Magnetization steps of spins 1/2 on a 13-site fragment of the face-centred cubic lattice

All 13 sites have spin s = 1/2. H = Σ J Sᵢ·Sⱼ over 24 bonds:
J = 1 on 1–2, 1–5, 1–7, 2–5, 2–7, 2–8, 2–9, 3–6, 3–8, 4–9, 4–10, 5–7, 5–8, 5–11, 6–8, 7–9, 7–11, 8–9, 8–11, 9–10, 9–11, 11–12, 11–13, 12–13
Bound the lowest energy E(S) of each total spin. With M the total Sᶻ, which M are provably the ground state's in H − hM?

Bounds on E(S) are rounded outwards (lower ones down, upper ones up), and the largest ε is rounded up. Gaps, steps and percentages come from the printed numbers.

The polarized state has E(13/2) = 24×0.25 = 6. A magnon Σ uᵢS⁻ᵢ lowers this by ε if εuᵢ = Σⱼ J sⱼ(uᵢ − uⱼ). Here Σⱼ J sⱼ is 1.5 on {1}, 2.5 on {2,5,7}, 1 on {3,4,6,10,12,13} and 3 on {8,9,11}, which leads to ε(ε − 3/2)³(ε³ − (11/2)ε² + (17/2)ε − 13/4)(ε³ − 7ε² + 13ε − 29/8)² = 0. The largest ε is the top root of ε³ − 7ε² + 13ε − 29/8, just under 3.9185 (2-fold). Magnons are bosons whose hard cores and SᶻSᶻ repulsion (J > 0) only raise the energy, so E(13/2 − k) ≥ 6 − 3.9185k, and ε is the saturation field.

For S = 9/2, split H − 1.5M into solvable pieces, whose minima add up to a lower bound. S(A) sums the spins on the sites A. M′ is a piece's own M:
  0.5 S(2,8,9)² is least at spin 1/2: 0.5×0.75 = 0.375; likewise S(5,8,11)² and S(7,9,11)²
  0.5 S(3,6,8)² − 1.5M′ is least at spin 1/2: 0.5×0.75 − 1.5×(1/2) = −0.375; likewise S(4,9,10)² and S(11,12,13)²
  0.5 S(1,2,5,7)² − 1.5M′ is least at spin 1: 0.5×2 − 1.5×1 = −0.5
The pieces' fields total 1.5 on every site. Subtract the squares' s(s+1) terms, 8.25. The sum is 3×0.375 − 3×0.375 − 0.5 − 8.25 = −8.75, so at M = S, E(S) ≥ −8.75 + 1.5S.

A moment bound minimizes ⟨H⟩ requiring only ⟨O†O⟩ ≥ 0 for spin polynomials O of a given degree (at degree 3, scalars and vectors on connected sites), and that S² acts as S(S+1) in the moments used. From degree 2 it also uses two facts about a sector's lowest state: ⟨[H, Sᵢ·Sⱼ×Sₖ]⟩ = 0, and ⟨[O, [H, O]]⟩ ≥ 0 for O = Σ c Sᵢ·Sⱼ. At S = 9/2 the sizes are 13 (<0.1 s), 177 (0.2 s) and 442 (0.7 s) moments. Certified bounds on E(S), with the pieces retuned for each S:
S | multiplets | magnons ≥ | pieces ≥ | degree 1 ≥ | degree 2 ≥ | degree 3 ≥ | trial ≤
11/2 | 12 | 2.081 | 1.666 | −3.757 | 2.068 | 2.081 | 2.082
9/2 | 65 | −1.837 | −2.000 | −5.157 | −0.927 | −0.842 | −0.829
7/2 | 208 | −5.756 | −3.500 | −6.282 | −2.927 | −2.775 | −2.748
5/2 | 429 | −9.674 | −5.000 | −7.157 | −4.218 | −4.041 | −3.956
3/2 | 572 | −13.593 | −6.000 | −7.782 | −4.982 | −4.854 | −4.774
1/2 | 429 | −17.511 | −6.000 | −8.156 | −5.375 | −5.367 | −5.366

Relative to the spectrum's width, about 6 + 5.366 = 11.366, the worst gaps to the trial energies are 107% for magnons (at S = 1/2), 11% for pieces (at S = 3/2), 51% for degree 1 (at S = 11/2), 2.3% for degree 2 (at S = 5/2) and 0.75% for degree 3 (at S = 5/2).

M = S is lowest wherever its trial energy − hS is below the lower bound − hS′ of every other spin S′. That proves these steps below saturation:
  M = 1/2 between h = 0 and −4.854 + 5.366 = 0.512
  M = 3/2 between h = −4.774 + 5.367 = 0.593 and −4.041 + 4.774 = 0.733
  M = 5/2 between h = −3.956 + 4.854 = 0.898 and −2.775 + 3.956 = 1.181
  M = 7/2 between h = −2.748 + 4.041 = 1.293 and −0.842 + 2.748 = 1.906
  M = 9/2 between h = −0.829 + 2.775 = 1.946 and 2.081 + 0.829 = 2.91
  M = 11/2 between h = 2.082 + 0.842 = 2.924 and 6 − 2.082 = 3.918
The widest of these, at 11/13 of the full M, spans 25% of the saturation field.